Casimir bounds for Cr₁₄ as a ring of 14 with second-neighbour bonds

All 14 sites are Cr³⁺ (s = 3/2). H = Σ J Sᵢ·Sⱼ over 28 bonds (model values, cm⁻¹):
J = 20 on 1–3, 1–13, 2–4, 2–14, 3–5, 4–6, 5–7, 6–8, 7–9, 8–10, 9–11, 10–12, 11–13, 12–14
J = 8 on 1–2, 1–14, 2–3, 3–4, 4–5, 5–6, 6–7, 7–8, 8–9, 9–10, 10–11, 11–12, 12–13, 13–14
Bound E₀, the lowest of its 2.7×10⁸ energies, by splitting H into solvable pieces.

Bounds are rounded outwards (lower ones down, upper ones up). Gaps, the slack and its shares come from the printed numbers.

If H is a sum of pieces, E₀ is at least the sum of their lowest eigenvalues. S(A) sums the spins on the sites A, so S(A)² = Σ s(s+1) + 2Σ Sᵢ·Sⱼ. Two such spins of sizes a and b, coupled to c (written a ⊗ b → c), have S(A)·S(B) = [c(c+1) − a(a+1) − b(b+1)]/2. Images are under the 28 symmetries generated by (2 14)(3 13)(4 12)(5 11)(6 10)(7 9) and (1 2 3 4 5 6 7 8 9 10 11 12 13 14).

Minimizing each bond, E₀ ≥ −14×8×(3/2)×(3/2 + 1) − 14×20×(3/2)×(3/2 + 1) = −1470. That would need S₁·S(2,3,13,14) = −4×3.75 = −15, below its minimum −10.5.

A star is a site with some of its neighbours. A linear program shares the couplings among stars:
  4 S₁·S(2,3,13) ≥ −4×(3/2)×(9/2 + 1) = −33 [28 images]
  2 S₁·S(3,13) ≥ −2×(3/2)×(3 + 1) = −12 [14 images]
Pairs in several pieces get their full J: 2×4 = 8 on 1–2; 4×4 + 2×2 = 20 on 1–3 (and pairs equivalent by symmetry). So E₀ ≥ −28×33 − 14×12 = −1092. No weights do better: ⟨Sᵢ·Sⱼ⟩ = −2.25 on 1–2; −3 on 1–3 (and images) obeys all such inequalities at this energy. But it makes S(1,2,3)² = 11.25 + 2×(−2×2.25 − 3) = −3.75, below its minimum 0.75.

Adding triangles:
  8 S₁·S(3,13) ≥ −8×(3/2)×(3 + 1) = −48 [14 images]
  2 S(1,2,3)² ≥ 2×(1/2)×(3/2) = 1.5 [14 images]
Pairs in several pieces get their full J: 2×4 = 8 on 1–2; 2×8 + 4 = 20 on 1–3 (and pairs equivalent by symmetry). Subtract the squares' s(s+1) terms, 84×3.75 = 315. So E₀ ≥ −14×48 + 14×1.5 − 315 = −966. Bicliques such as S(1,2)·S(3,14) gain nothing.

S(A)², S(B)² and S(A)·S(B) commute, so mixed pieces are solvable too, bonded or not:
  −0.7 S₁·S(2,4,5,12,14) + 0.15 S(2,4,5,12,14)² is least at 3/2 ⊗ 7/2 → 5: −0.7×5.25 + 0.15×15.75 = −1.3125 [28 images]
  −0.1 S(1,2,3)·S(5,6,7) + 0.05 S(1,2,3)² + 0.05 S(5,6,7)² is least at 1/2 ⊗ 1/2 → 1: −0.1×0.25 + 0.05×0.75 + 0.05×0.75 = 0.05 [14 images]
  −0.4 S(1,2,4)·S(5,7,8) + 0.175 S(1,2,4)² + 0.175 S(5,7,8)² is least at 1/2 ⊗ 1/2 → 1: −0.4×0.25 + 0.175×0.75 + 0.175×0.75 = 0.1625 [14 images]
  −0.1 S(1,2,4)·S(5,11,13) + 0.025 S(1,2,4)² + 0.125 S(5,11,13)² is least at 1/2 ⊗ 1/2 → 1: −0.1×0.25 + 0.025×0.75 + 0.125×0.75 = 0.0875 [28 images]
  −0.35 S(1,8)·S(2,4,5,7) + 0.2 S(2,4,5,7)² is least at 3 ⊗ 2 → 5: −0.35×6 + 0.2×6 = −0.9 [14 images]
  3.6 S₁·S(2,3,13,14) + 0.675 S(2,3,13,14)² is least at 3/2 ⊗ 4 → 5/2: 3.6×(−7.5) + 0.675×20 = −13.5 [14 images]
  3.8 S₁·S(3,13) + 0.525 S(3,13)² is least at 3/2 ⊗ 3 → 3/2: 3.8×(−6) + 0.525×12 = −16.5 [14 images]
  0.05 S₁·S₃ ≥ −0.05×(3/2)×(3/2 + 1) = −0.1875 [14 images]
Pairs in several pieces get their full J: 2×3.6 + 2×1.35 + 0.4 + 2×0.35 + 2×0.3 + 4×0.1 + 2×0.05 − 2×0.1 − 2×0.35 − 0.4 − 4×0.7 = 8 on 1–2; 2×3.8 + 2×3.6 + 1.35 + 2×0.4 + 2×0.35 + 6×0.3 + 2×0.25 + 2×0.1 + 3×0.05 − 3×0.1 = 20 on 1–3; 2×1.35 + 2×0.4 + 2×0.35 + 2×0.3 + 2×0.05 − 6×0.1 − 2×0.35 − 2×0.4 − 4×0.7 = 0 on 1–4; 1.35 + 1.05 + 4×0.3 − 7×0.1 − 2×0.35 − 2×0.4 − 2×0.7 = 0 on 1–5; 0.4 + 2×0.3 − 6×0.1 − 0.4 = 0 on 1–6; 2×0.3 + 4×0.25 − 0.1 − 2×0.35 − 2×0.4 = 0 on 1–7; 4×0.3 − 4×0.1 − 2×0.4 = 0 on 1–8 (and pairs equivalent by symmetry). Subtract the squares' s(s+1) terms, 116.2×3.75 = 435.75. So E₀ ≥ −28×1.3125 + 14×0.05 + 14×0.1625 + 28×0.0875 − 14×0.9 − 14×13.5 − 14×16.5 − 14×0.1875 − 435.75 = −902.3.

Any state's mean energy bounds E₀ from above. A collinear state with 2, 3, 6, 7, 10, 13 down frustrates 1–14, 2–3, 4–5, 6–7, 8–9, 9–11, 11–12, 12–14 and gives −12×45 − 8×18 + 6×18 + 2×45 = −486. In a coupled state Sᵢ acts as gᵢS(A) (projection theorem), with g = 1 at first. Joining A to B adds the energy K times the product S(A)·S(B), where K = Σ J gᵢgⱼ over the bonds between them:
  Align S(1,11) to 3: g = 1/2.
  Align S(2,6) to 3: g = 1/2.
  Align S(3,7) to 3: g = 1/2.
  S₁₂ with S₁₄, 3/2 ⊗ 3/2 → 1: product (2 − 3.75 − 3.75)/2 = −2.75, K = 20, energy −55; g scales by 1/2 and 1/2.
  S(2,6) with S₄, 3 ⊗ 3/2 → 3/2: product (3.75 − 12 − 3.75)/2 = −6, K = 2×20×(1/2) = 20, energy −120; g scales by (12 − 6)/3.75 = 8/5 and −3/5.
  S(1,11) with S₁₃, 3 ⊗ 3/2 → 3/2: product (3.75 − 12 − 3.75)/2 = −6, K = 2×20×(1/2) = 20, energy −120; g scales by (12 − 6)/3.75 = 8/5 and −3/5.
  S(3,7) with S₅, 3 ⊗ 3/2 → 3/2: product (3.75 − 12 − 3.75)/2 = −6, K = 2×20×(1/2) = 20, energy −120; g scales by (12 − 6)/3.75 = 8/5 and −3/5.
  S₈ with S(12,14), 3/2 ⊗ 1 → 5/2: product (8.75 − 3.75 − 2)/2 = 1.5, K = 0, energy 0; g scales by (3.75 + 1.5)/8.75 = 3/5 and 2/5.
  S(3,5,7) with S₉, 3/2 ⊗ 3/2 → 1: product (2 − 3.75 − 3.75)/2 = −2.75, K = 20×(4/5) = 16, energy −44; g scales by 1/2 and 1/2.
  S(1,11,13) with S(3,5,7,9), 3/2 ⊗ 1 → 1/2: product (0.75 − 3.75 − 2)/2 = −2.5, K = 20×(2/5)×(4/5) + 20×(1/2)×(4/5) = 14.4, energy −36; g scales by (3.75 − 2.5)/0.75 = 5/3 and −2/3.
  S(1,3,5,7,9,11,13) with S(8,12,14), 1/2 ⊗ 5/2 → 3: product (12 − 0.75 − 8.75)/2 = 1.25, K = 2×8×(1/5)×(4/3) + 8×(−4/15)×(3/5) + 8×(−1/3)×(3/5) + 2×8×(−1)×(1/5) = −136/75, energy −34/15; g scales by (0.75 + 1.25)/12 = 1/6 and 5/6.
  S(1,3,5,7,8,9,11,12,13,14) with S(2,4,6), 3 ⊗ 3/2 → 3/2: product (3.75 − 12 − 3.75)/2 = −6, K = 8×(2/9)×(4/5) + 2×8×(−2/45)×(4/5) + 8×(−3/5)×(−2/45) + 8×(−3/5)×(1/30) + 8×(1/30)×(4/5) + 20×(1/2)×(4/5) + 20×(1/6)×(4/5) = 884/75, energy −70.72; g scales by (12 − 6)/3.75 = 8/5 and −3/5.
  S(1…9,11,12,13,14) with S₁₀, 3/2 ⊗ 3/2 → 0: product (0 − 3.75 − 3.75)/2 = −3.75, K = 20×(4/5) + 8×(−4/45) + 8×(16/45) + 20×(4/15) = 352/15, energy −88.
So E₀ ≤ −55 − 3×120 − 44 − 36 − 34/15 − 70.72 − 88 = −49199/75, with S = 0.

method | certified E₀ | relative gap to −786.61
28 bonds | ≥ −1470.00 | 87%
+ 154 stars | ≥ −1092.00 | 39%
+ 14 triangles | ≥ −966.00 | 23%
+ 14 bicliques | ≥ −966.00 | 23%
140 pieces as above | ≥ −902.30 | 15%
best mixed pieces found on pairs, ≤ 6 connected sites, stars or bicliques (<0.1 s) | ≥ −894.85 | 14%
SDP, ⟨O†O⟩ ≥ 0 for O linear in the spins (7 moments, <0.1 s) | ≥ −1039.48 | 32%
SDP, O quadratic (194 moments, 0.3 s) | ≥ −804.19 | 2.2%
collinear | ≤ −486.00 | 38%
coupled | ≤ −655.98 | 17%
matrix-product state (80 multiplets kept, S = 0, 3 s) | ≤ −786.61 | 0

Uncertified ⟨Sᵢ·Sⱼ⟩, averaged over images, in the matrix-product state (coupled state in brackets): −0.46 (−0.15) on 1–2, −2.63 (−2.28) on 1–3. The last split's slack, −786.61 + 902.3 = 115.69, divides among its pieces by how far their means in that state (from unrounded correlations) exceed their minima:
piece | mean | minimum | share with images
3.8 S₁·S(3,13) + 0.525 S(3,13)² | −14.65 | −16.5 | 22%
−0.7 S₁·S(2,4,5,12,14) + 0.15 S(2,4,5,12,14)² | −0.46 | −1.3125 | 21%
3.6 S₁·S(2,3,13,14) + 0.675 S(2,3,13,14)² | −12.23 | −13.5 | 15%
−0.1 S(1,2,4)·S(5,11,13) + 0.025 S(1,2,4)² + 0.125 S(5,11,13)² | 0.68 | 0.0875 | 14%
−0.4 S(1,2,4)·S(5,7,8) + 0.175 S(1,2,4)² + 0.175 S(5,7,8)² | 1.14 | 0.1625 | 12%
−0.35 S(1,8)·S(2,4,5,7) + 0.2 S(2,4,5,7)² | −0.04 | −0.9 | 10%
−0.1 S(1,2,3)·S(5,6,7) + 0.05 S(1,2,3)² + 0.05 S(5,6,7)² | 0.42 | 0.05 | 4%
0.05 S₁·S₃ | −0.13 | −0.1875 | 1%
Rounding makes the shares total 99%.